A sum of squares for a multi-spin Ising model in a transverse field on an infinite chain of corner-sharing squares

Each site has a spin ½ with Pauli matrices X, Y, Z, and a string is a product of these. H is the sum of h over all shifts of the site numbers by multiples of 3. Enclose the ground-state energy per cell, e₀, for
  (a) h = 2Z₁Z₂Z₃Z₄ − 3X₁ − 3X₂ − 3X₃
  (b) h = −4Z₁Z₂Z₃Z₄ − 4X₁ − 5X₂ − 5X₃
  (c) h = −Z₁Z₂Z₃Z₄ − 3X₁ − 3X₂ − 3X₃

Bounds are rounded outwards (lower ones down, upper ones up). Unless stated otherwise, percentages come from the rounded numbers as printed.

(a) Giving each term its own lowest eigenvalue, e₀ ≥ −11. The aim is to write the energy as a constant plus squares A†A, whose means cannot be negative. H is unchanged by shifts. Average the ground state over them, and write ≃ between operators that then have equal means. In A†A, two strings with real coefficients leave a cross term only if they commute, and a relative factor i reverses that. Take
  A₁ = 9 + 2Z₁Z₂Z₃Z₄ − 3X₁ − 3X₂ − 3X₃
    A₁² = 112 + 36Z₁Z₂Z₃Z₄ − 54X₁ − 54X₂ − 54X₃ + 18X₁X₂ + 18X₁X₃ + 18X₂X₃
Let W = A₁², and compare it with the energy term by term:
operator | coefficient in W | in 18h
Z₁Z₂Z₃Z₄ | 36 | 36
X₁ | −54 | −54
X₂ | −54 | −54
X₃ | −54 | −54
X₁X₂ | 18 | 0
X₁X₃ | 18 | 0
X₂X₃ | 18 | 0
1 | 112 | 0
So 18h ≃ W − 112 − 18X₁X₂ − 18X₁X₃ − 18X₂X₃. As ⟨W⟩ ≥ 0 and no string's mean exceeds 1 in size, e₀ ≥ (−112 − 18 − 18 − 18)/18 = −83/9 ≥ −9.2223.

For an upper bound, start from the state with X₁ = X₂ = X₃ = 1, repeated every three sites. With c = cos θ and s = sin θ, U = exp(iθG/2) has U†PU = cP + i·sPG if P anticommutes with G. Apply U, with all its repeats, for
  G = Z₁Y₂Z₃Z₄, c₁ = 40/41, s₁ = −9/41
Only products of the fixed strings have nonzero means in the starting state, so ⟨Z₁Z₂Z₃Z₄⟩ = s₁ = −9/41, ⟨X₁⟩ = c₁² = 1600/1681, ⟨X₂⟩ = ⟨X₃⟩ = c₁ = 40/41. This gives ⟨h⟩ = 2·(−9/41) − 3·(1600/1681) − 3·(40/41) − 3·(40/41) ≤ −9.1481.

Hence −9.2223 ≤ e₀ ≤ −9.1481, a gap of 0.81% of the trial energy's depth below the spectrum's mean (at 0). A ring of 12 sites gives −9.166 (uncertified).

(b) Term by term, e₀ ≥ −18. Average as before. Take
  A₁ = 11 − 3Z₁Z₂Z₃Z₄ − 3X₁ − 4X₂ − 4X₃
    A₁² = 171 − 66Z₁Z₂Z₃Z₄ − 66X₁ − 88X₂ − 88X₃ + 24X₁X₂ + 24X₁X₃ + 32X₂X₃
  A₂ = 3X₄ − 3X₅ + iZ₁Z₂Z₃Y₄
    A₂†A₂ = 19 − 18X₄X₅ − 6Z₁Z₂Z₃Z₄ ≃ 19 − 18X₁X₂ − 6Z₁Z₂Z₃Z₄
Let W = A₁² + A₂†A₂:
operator | in W | in 18h
Z₁Z₂Z₃Z₄ | −66 − 6 = −72 | −72
X₁ | −66 | −72
X₂ | −88 | −90
X₃ | −88 | −90
X₁X₂ | 24 − 18 = 6 | 0
X₁X₃ | 24 | 0
X₂X₃ | 32 | 0
1 | 171 + 19 = 190 | 0
So 18h ≃ W − 190 − 6X₁ − 2X₂ − 2X₃ − 6X₁X₂ − 24X₁X₃ − 32X₂X₃. Thus e₀ ≥ (−190 − 6 − 2 − 2 − 6 − 24 − 32)/18 = −131/9 ≥ −14.5556.

For an upper bound, start from the state with X₁ = X₂ = X₃ = 1, repeated every three sites. Apply U, with all its repeats, for
  G = Z₁Y₂Z₃Z₄, c₁ = 40/41, s₁ = 9/41
Then ⟨Z₁Z₂Z₃Z₄⟩ = s₁ = 9/41, ⟨X₁⟩ = c₁² = 1600/1681, ⟨X₂⟩ = ⟨X₃⟩ = c₁ = 40/41. This gives ⟨h⟩ = −4·(9/41) − 4·(1600/1681) − 5·(40/41) − 5·(40/41) ≤ −14.4414.

Hence −14.5556 ≤ e₀ ≤ −14.4414, a gap of 0.79% of the trial energy's depth below the spectrum's mean (at 0). A ring of 12 sites gives −14.442. Of the unrounded lower bound's slack in that ring, in shares rounded to add up, the squares in turn hold 39%, 6%, and the leftover terms 55%.

(c) Term by term, e₀ ≥ −10. Average as before. Take
  A₁ = 9 − Z₁Z₂Z₃Z₄ − 3X₂ − 3X₃ − 3X₄
    A₁² = 109 − 18Z₁Z₂Z₃Z₄ − 54X₂ − 54X₃ − 54X₄ + 18X₂X₃ + 18X₂X₄ + 18X₃X₄ ≃ 109 − 18Z₁Z₂Z₃Z₄ − 54X₂ − 54X₃ − 54X₁ + 18X₂X₃ + 18X₂X₄ + 18X₃X₄
Let W = A₁²:
operator | in W | in 18h
Z₁Z₂Z₃Z₄ | −18 | −18
X₁ | −54 | −54
X₂ | −54 | −54
X₃ | −54 | −54
X₂X₃ | 18 | 0
X₂X₄ | 18 | 0
X₃X₄ | 18 | 0
1 | 109 | 0
So 18h ≃ W − 109 − 18X₂X₃ − 18X₂X₄ − 18X₃X₄. Thus e₀ ≥ (−109 − 18 − 18 − 18)/18 = −163/18 ≥ −9.0556.

For an upper bound, take the state with X₁ = X₂ = X₃ = 1, repeated every three sites. Only products of the fixed strings have nonzero means, so ⟨Z₁Z₂Z₃Z₄⟩ = 0. This gives ⟨h⟩ = −3 − 3 − 3 = −9.

Hence −9.0556 ≤ e₀ ≤ −9, a gap of 0.62% of the trial energy's depth below the spectrum's mean (at 0). A ring of 12 sites gives −9.042.